OH⁸⁺ at a bond length of 0.25: a moment bootstrap for the energy, and which identities to add

An electron moves around two fixed nuclei on the z axis: A, of charge 8, at z = −0.125, and B, of charge 1, at z = 0.125. Its distances are a from A and b from B. E is the ground-state energy. In atomic units, without the constant Coulomb energy between A and B,
  H = −∇²/2 + V, with V = −8/a − 1/b.
A large variational calculation gives E ≈ −35.8537 (computed), and the continuum starts at 0. The task is to prove a lower bound without a basis set.

The configurations are |a − b| ≤ 0.25 ≤ a + b. Let c = (a² + b² − 0.0625)/(2ab), the cosine of the angle between the directions to A and B. The lowest state is unique and has no nodes, so it is a function of a and b. With Δ = ∇²,
  |∇a|² = 1, |∇b|² = 1, ∇a·∇b = c, Δa = 2/a, Δb = 2/b.

Let ψ be the lowest state, ⟨X⟩ the mean of X with weight |ψ|², and g = ∇ ln ψ. For any function f, ⟨f(H − E)⟩ = 0, which after integrating by parts reads
  ⟨f|g|²/2 + f(V − E) − Δf/4⟩ = 0.
For any vector field Y, integrating by parts gives
  ⟨Y·g + div Y/2⟩ = 0,
where div(h∇v) = ∇h·∇v + hΔv. Here Y and ∇f must stay bounded near the charges, have no jumps, and grow at most like a power, so that no boundary term is left. The bootstrap keeps a few of these identities, forgets that they come from a wave function, and allows any probability distribution of the configuration and of g that satisfies them. The bound is the lowest energy of any allowed distribution. An identity that this distribution already satisfies can't improve it alone. One that it violates may not either, if other distributions tie with it. To prove a bound, add the identities with multipliers, so that f and Y become sums. Completing the square in g gives
  ⟨f(V − E) − Δf/4 + div Y/2 − |Y|²/(2f)⟩ ≤ 0, provided that f ≥ 0.
So if the function in these brackets is nowhere negative with E₀ in place of E, then (E − E₀)⟨f⟩ ≥ 0, and E ≥ E₀. “Proved” means that this was verified rigorously for all configurations by Bernstein subdivision. Proved bounds are rounded down, and the gaps and their percentages come from the bounds and E as printed. Limits are for ε → 0⁺, and a vanishing probability can still add to a mean that is large there. The distributions are rounded, so they meet even the kept identities only to within about 3% of their terms.

Each round scans a list of 21 simple identities for single additions, taking each f with its matching Y. It also looks for groups, by adding all the identities up to some degree and, if they gain, dropping the least useful in turn. It sets aside additions that gain too little, are numerically doubtful, or would bring more than 6 new identities or 17 in all. Of the rest it keeps the one with the largest estimate of ln(old gap/new gap)/(n + 1), even if another has a better bound. Here n is the number of identities added, and the gap is to the computed E. Any other additions shown are picked afterwards, and only if their bounds are worse and don't nearly tie. The tests on the distributions also come afterwards, and play no part in the choice.

Start with (1), (2) and (3):
  (1) f = 1: ⟨|g|²⟩/2 − 8⟨1/a⟩ − ⟨1/b⟩ − E = 0.
  (2) Y = ∇a: ⟨∇a·g⟩ + ⟨1/a⟩ = 0.
  (3) Y = ∇b: ⟨∇b·g⟩ + ⟨1/b⟩ = 0.
With f = 1 and Y = 8∇a + ∇b, E ≥ −40.5 is proved, which leaves a gap of 4.6 to the computed E.
The allowed distribution with the lowest energy is about this one (computed), which no wave function has:
  probability 1 at a = 0.2, b = 0.45 (on the axis, on the side of A), with g = −8∇a − ∇b
  probability 6.8ε at a = 0.25 + ε, b = ε (at B), with g = −8∇a − ∇b
  probability 4ε at a = ε, b = 0.25 + ε (at A), with g = −8∇a − ∇b

Round 1. Some of the candidate identities, tested on this distribution with E = −40.5:
  (4) f = a: ⟨a|g|²⟩/2 − ⟨1/a⟩/2 − 8 − ⟨a/b⟩ − E⟨a⟩ = 0.
    Here the left side is 8.10 − 4.50 − 8.00 − 2.14 + 8.10 ≈ 1.56.
  (5) Y = a∇a: ⟨a∇a·g⟩ + 3/2 = 0.
    Here the left side is −1.80 + 1.50 ≈ −0.30.
  (6) Y = a∇b: ⟨a∇b·g⟩ + ⟨a/b⟩ + ⟨c⟩/2 = 0.
    Here the left side is −1.80 + 2.14 + 0.50 ≈ 0.84.
  (7) f = b: ⟨b|g|²⟩/2 − ⟨1/b⟩/2 − 1 − 8⟨b/a⟩ − E⟨b⟩ = 0.
    Here the left side is 18.2 − 4.5 − 1.0 − 26.0 + 18.2 ≈ 4.9.
  (8) Y = b∇a: ⟨b∇a·g⟩ + ⟨b/a⟩ + ⟨c⟩/2 = 0.
    Here the left side is −4.05 + 3.25 + 0.50 ≈ −0.30.
  (9) Y = b∇b: ⟨b∇b·g⟩ + 3/2 = 0.
    Here the left side is −4.05 + 1.50 ≈ −2.55.
  (10) f = ab: ⟨ab|g|²⟩/2 − ⟨a/b⟩/2 − ⟨b/a⟩/2 − ⟨a⟩ − 8⟨b⟩ − ⟨c⟩/2 − E⟨ab⟩ = 0.
    Here the left side is 3.65 − 1.07 − 1.63 − 0.20 − 3.60 − 0.50 + 3.65 ≈ 0.30.
  (11) Y = ab∇a: ⟨ab∇a·g⟩ + 3⟨b⟩/2 + ⟨ac⟩/2 = 0.
    Here the left side is −0.810 + 0.675 + 0.100 ≈ −0.035.
  (12) Y = ab∇b: ⟨ab∇b·g⟩ + 3⟨a⟩/2 + ⟨bc⟩/2 = 0.
    Here the left side is −0.810 + 0.300 + 0.225 ≈ −0.285.
Adding identities to those kept so far would give (computed):
  (4), (5) and (6): E ≥ −37.5
  (5), (7), (8) and (9): E ≥ −36.4
  (10), (11) and (12): no gain (meaning under about 1% of what is left to gain)
Keep (5), (7), (8) and (9). Leaving one of them out would give, for example (computed):
  (5), (7) and (8) alone: E ≥ −36.9
  (7), (8) and (9) alone: E ≥ −37.5
With f = 1 + 1.41b and Y = (7.08 − a + 15b)∇a + (1.781 − 2b)∇b, E ≥ −36.45 is proved, which leaves a gap of 0.60.
The allowed distribution with the lowest energy is about this one (computed), which no wave function has:
  probability 0.891 at a = 0.12, b = 0.28 (on the side of A), with g = −8∇a − 0.88∇b
  probability 0.099 at a = 0.313, b = 0.063 (on the axis, on the side of B), with g = −7.08∇a − 1.5∇b
  probability 0.01 at a = 0.015, b = 0.235 (between A and B, on the side of A), with g = −7.95∇a − 0.98∇b
  probability 0.039ε at a = 1/ε, b = 1/ε + 0.25 (far away, on the axis, on the side of A), with g = −9.93∇a + 1.4∇b

Round 2. Some of the candidate identities, tested on this distribution with E = −36.45:
  (13) f = b²: ⟨b²|g|²⟩/2 − 3/2 − 8⟨b²/a⟩ − ⟨b⟩ − E⟨b²⟩ = 0.
    Here the left side tends to +∞.
  (14) Y = b²∇a: ⟨b²∇a·g⟩ + ⟨b²/a⟩ + ⟨bc⟩ = 0.
    Here the left side tends to −∞.
  (15) Y = b²∇b: ⟨b²∇b·g⟩ + 2⟨b⟩ = 0.
    Here the left side tends to −∞.
  (4) as above.
    Here the left side is 6.37 − 4.20 − 8.00 − 0.87 + 6.45 ≈ −0.25.
  (6) as above.
    Here the left side is −1.08 + 0.87 + 0.25 ≈ 0.04.
  (10) as above.
    Here the left side tends to +∞.
  (11) as above.
    Here the left side tends to −∞.
  (12) as above.
    Here the left side tends to −∞.
Adding identities to those kept so far would give (computed):
  (13), (14) and (15): E ≥ −36.18
  (4) and (6): E ≥ −36.31
  (10), (11) and (12): E ≥ −36.34
  (6): no gain
Keep (13), (14) and (15). Leaving one of them out would give, for example (computed):
  (13) and (15) alone: E ≥ −36.21
  (13) and (14) alone: E ≥ −36.38
With f = 1 + 0.35b + 0.2b² and Y = (6.893 − 0.6a + 9b − 5b²)∇a + (1.246 − 3.5b + 4b²)∇b, E ≥ −36.2 is proved, which leaves a gap of 0.35.
The allowed distribution with the lowest energy is about this one (computed), which no wave function has:
  probability 0.48 at a = 0.18, b = 0.29 (on the side of A), with g = −8.02∇a − 0.51∇b
  probability 0.26 at a = 0.194, b = 0.444 (on the axis, on the side of A), with g = −8.19∇a − 0.4∇b
  probability 0.15 at a = 0.038, b = 0.212 (between A and B, on the side of A), with g = −7.9∇a − 0.63∇b
  probability 0.11 at a = 0.33, b = 0.08 (on the axis, on the side of B), with g = −7.17∇a − 0.96∇b

Round 3. Some of the candidate identities, tested on this distribution with E = −36.2:
  (16) Y = a²∇a: ⟨a²∇a·g⟩ + 2⟨a⟩ = 0.
    Here the left side is −0.312 + 0.358 ≈ 0.046.
  (4) as above.
    Here the left side is 6.18 − 4.14 − 8.00 − 0.89 + 6.47 ≈ −0.38.
  (6) as above.
    Here the left side is −1.09 + 0.89 + 0.23 ≈ 0.03.
Adding identities to those kept so far would give (computed):
  (16): E ≥ −36.16
  (4): E ≥ −36.06
  (6): E ≥ −36.18
Keep (4). With f = 1 − a + 0.94b + 0.1b² and Y = (6.769 − 8.5a + 11.4b − 3b²)∇a + (1.24 − 1.94b + 2.2b²)∇b, E ≥ −36.07 is proved, which leaves a gap of 0.22.
The allowed distribution with the lowest energy is about this one (computed), which no wave function has:
  probability 0.609 at a = 0.191, b = 0.252 (on the side of A), with g = −7.44∇a − 0.85∇b
  probability 0.27 at a = 0.214, b = 0.464 (on the axis, on the side of A), with g = −7.71∇a − 0.65∇b
  probability 0.076 at a = 0.0235, b = 0.2265 (between A and B, on the side of A), with g = −7.53∇a − 0.76∇b
  probability 0.045 at a = 0.296, b = 0.046 (on the axis, on the side of B), with g = −6.38∇a − 1.5∇b

Round 4. Some of the candidate identities, tested on this distribution with E = −36.07:
  (17) f = a²: ⟨a²|g|²⟩/2 − 3/2 − ⟨a²/b⟩ − 8⟨a⟩ − E⟨a²⟩ = 0.
    Here the left side is 1.23 − 1.50 − 0.20 − 1.51 + 1.39 ≈ −0.59.
  (16) as above.
    Here the left side is −0.307 + 0.378 ≈ 0.071.
  (18) Y = a²∇b: ⟨a²∇b·g⟩ + ⟨a²/b⟩ + ⟨ac⟩ = 0.
    Here the left side is −0.217 + 0.201 + 0.115 ≈ 0.099.
  (19) f = b³: ⟨b³|g|²⟩/2 − 3⟨b⟩ − 8⟨b³/a⟩ − ⟨b²⟩ − E⟨b³⟩ = 0.
    Here the left side is 1.26 − 0.89 − 1.72 − 0.10 + 1.36 ≈ −0.09.
  (20) Y = b³∇a: ⟨b³∇a·g⟩ + ⟨b³/a⟩ + 3⟨b²c⟩/2 = 0.
    Here the left side is −0.307 + 0.215 + 0.104 ≈ 0.012.
  (21) Y = b³∇b: ⟨b³∇b·g⟩ + 5⟨b²⟩/2 = 0.
    Here the left side is −0.256 + 0.252 ≈ −0.004.
  (6) as above.
    Here the left side is −1.01 + 0.88 + 0.24 ≈ 0.11.
  (10) as above.
    Here the left side is 1.86 − 0.44 − 1.06 − 0.19 − 2.38 − 0.24 + 2.06 ≈ −0.39.
  (11) as above.
    Here the left side is −0.459 + 0.447 + 0.057 ≈ 0.045.
  (12) as above.
    Here the left side is −0.336 + 0.284 + 0.085 ≈ 0.033.
Adding identities to those kept so far would give (computed):
  (16), (17) and (18): E ≥ −36.024
  (19), (20) and (21): E ≥ −35.982
  (6): E ≥ −36.049
  (10), (11) and (12): E ≥ −36.014
Keep (19), (20) and (21). Leaving one of them out would give, for example (computed):
  (19) and (20) alone: E ≥ −35.997
  (19) and (21) alone: no gain
With f = 1 − 0.8a + 1.85b − 6.1b² + 7.79b³ and Y = (6.6356 − 6.9a + 21b − 60b² + 70b³)∇a + (1.841 − 9.55b + 17.8b² − 4b³)∇b, E ≥ −35.987 is proved, which leaves a gap of 0.13.
The allowed distribution with the lowest energy is about this one (computed), which no wave function has:
  probability 0.536 at a = 0.193, b = 0.389 (on the side of A), with g = −7.73∇a − 0.53∇b
  probability 0.19 at a = 0.303, b = 0.117 (on the side of B), with g = −6.97∇a − 1.1∇b
  probability 0.14 at a = 0.039, b = 0.211 (between A and B, on the side of A), with g = −7.57∇a − 0.5∇b
  probability 0.13 at a = 0.136, b = 0.243 (on the side of A), with g = −7.56∇a − 0.47∇b
  probability 0.004 at a = 0.8, b = 0.85 (on the side of A), with g = −8.06∇a − 1.8∇b

Round 5. Some of the candidate identities, tested on this distribution with E = −35.987:
  (11) as above.
    Here the left side is −0.448 + 0.443 + 0.062 ≈ 0.057.
  (17) as above.
    Here the left side is 1.38 − 1.50 − 0.21 − 1.50 + 1.53 ≈ −0.30.
  (16) as above.
    Here the left side is −0.341 + 0.375 ≈ 0.034.
  (18) as above.
    Here the left side is −0.261 + 0.214 + 0.123 ≈ 0.076.
  (6) as above.
    Here the left side is −1.06 + 0.86 + 0.23 ≈ 0.03.
Adding identities to those kept so far would give (computed):
  (11): E ≥ −35.942
  (16), (17) and (18): E ≥ −35.944
  (6): no gain
Keep (11). With f = 1 − 0.4a + 1.9735b − 4.58b² + 3.9b³ and Y = (6.6977 − 4.05a + 23b + 1.4ab − 50b² + 40b³)∇a + (2.009 − 8.66b + 14.1b² − 7b³)∇b, E ≥ −35.946 is proved, which leaves a gap of 0.092.
One more round was tried, but did not end in a better proved bound.

With 15 identities, the gap is 2.0% of the first one, and 0.26% of the binding energy.